Laser alignment of spiro[2.3]hexane at 100 GW/cm²

Treat spiro[2.3]hexane (SMILES C1CC2(C1)CC2), in one puckered conformation, as a rigid rotor with polarizabilities 11.48, 9.8 and 9.46 Å³ along its principal axes of inertia a, b and c (B3LYP/def2-SVPD), in a linearly polarized, nonresonant laser. With no angular momentum about the polarization, a state is a function of the polarization's direction n = (x, y, z) in that frame. In GHz, with L = −i n×∇ on the unit sphere, rounded rotational constants, a coupling of 0.3163 per Å³·GW/cm² and an isotropic shift dropped,

H = 7.19 L_x² + 2.94 L_y² + 2.65 L_z² − 63.9x² − 10.8y².

Ignoring nuclear spin, bound the ground level E, the distance δ to the lowest level that is odd under n → −n, and the alignment ⟨x²⟩. All claims are about this model, not about experiment.

Bounds, including derived ones, are rounded outwards (lower ones down, upper ones up). Percentages come from the printed numbers.

Write X = x², Y = y² and Z = z², so that X + Y + Z = 1. Since ‖(iL_x − w·yz)ψ‖² ≥ 0, L_x² ≥ w(Z − Y) − w²YZ for any real w, and cyclically for the other axes. The choices w = (−0.22, 4.05, −3.91) give

7.19 L_x² ≥ −1.5818(Z − Y) − 0.347996YZ,
2.94 L_y² ≥ 11.907(X − Z) − 48.22335ZX,
2.65 L_z² ≥ −10.3615(Y − X) − 40.513465XY,

so H ≥ U ≈ −41.632X − 19.58Y − 13.489Z − 0.348YZ − 48.223ZX − 40.513XY. A quadratic on a triangle is lowest at a corner, or at a stationary point of an edge or of the inside. The corners give −41.632, −19.580 and −13.489, and the stationary points −43.722 at (0.792, 0, 0.208) and −43.735 at (0.772, 0.228, 0). Hence E ≥ −43.74, where the potential alone gives −63.9.

The table shows what each square is worth, with the other w's optimized again. If the w's add to zero, U is the local energy of the exponential of a quadratic form, as in Barta's method. Slack is the distance to the best upper bound below, −41.408997336, relative to the zero-point energy 22.5.

choice | bound | slack
all three free | −43.74 | 10%
sum zero: (−0.175, 4.1, −3.925) | −43.74 | 10%
without 7.19 L_x² | −43.75 | 10%
without 2.94 L_y² | −50.85 | 42%
without 2.65 L_z² | −49.47 | 36%

Here the third free parameter gains almost nothing over Barta's form.

From above, |x|³ has ⟨x²⟩ = 7/9 and energy 5.59·9/5 − 63.9·7/9 − 10.8/9, so E ≤ −40.83, too high by 2.6% of the zero-point energy. To converge, keep the spherical harmonics of one parity up to degree J (Ritz's upper bound), and among the rest replace the potential by −63.9. That lowers H and leaves only degree J + 2 coupled, while higher degrees lie above 2.65(J + 4)(J + 5) − 63.9.

J (even, odd) | E | odd level | δ | time
0, 1 | [−57, −24] | [−49, −34] | [−25, 23] | 10 ms
2, 3 | [−42.8, −39.7] | [−41.43, −40.91] | [−1.8, 1.9] | 10 ms
4, 5 | [−41.424, −41.360] | [−41.2563, −41.2497] | [0.103, 0.175] | 10 ms
6, 7 | [−41.40907, −41.40857] | [−41.255117, −41.255085] | [0.15345, 0.15399] | 20 ms
8, 9 | [−41.4089975, −41.4089959] | [−41.255113197, −41.255113127] | [0.153882, 0.153885] | 30 ms
10, 11 | [−41.408997341, −41.408997336] | [−41.255113192, −41.255113189] | [0.153884, 0.153885] | 40 ms

This passes the three squares at J = 2. Without the laser δ would be 5.59, so it is now 0.028 of that. E is concave in the coefficient 63.9 of −x², with slope −⟨x²⟩. It is at least −40.94493 at 63.3 and −41.87388 at 64.5, and at most −41.40899 midway. So (−40.94493 + 41.40899)/0.6 ≤ ⟨x²⟩ ≤ (−41.40899 + 41.87388)/0.6, and the a axis of spiro[2.3]hexane has 0.7734 ≤ ⟨x²⟩ ≤ 0.7749. The last Ritz state has means (0.774, 0.115, 0.111) for (X, Y, Z), uncertified.

Gaps and ratios use the printed bounds unless stated. Intermediate decimals and uncertified values are each rounded from full precision.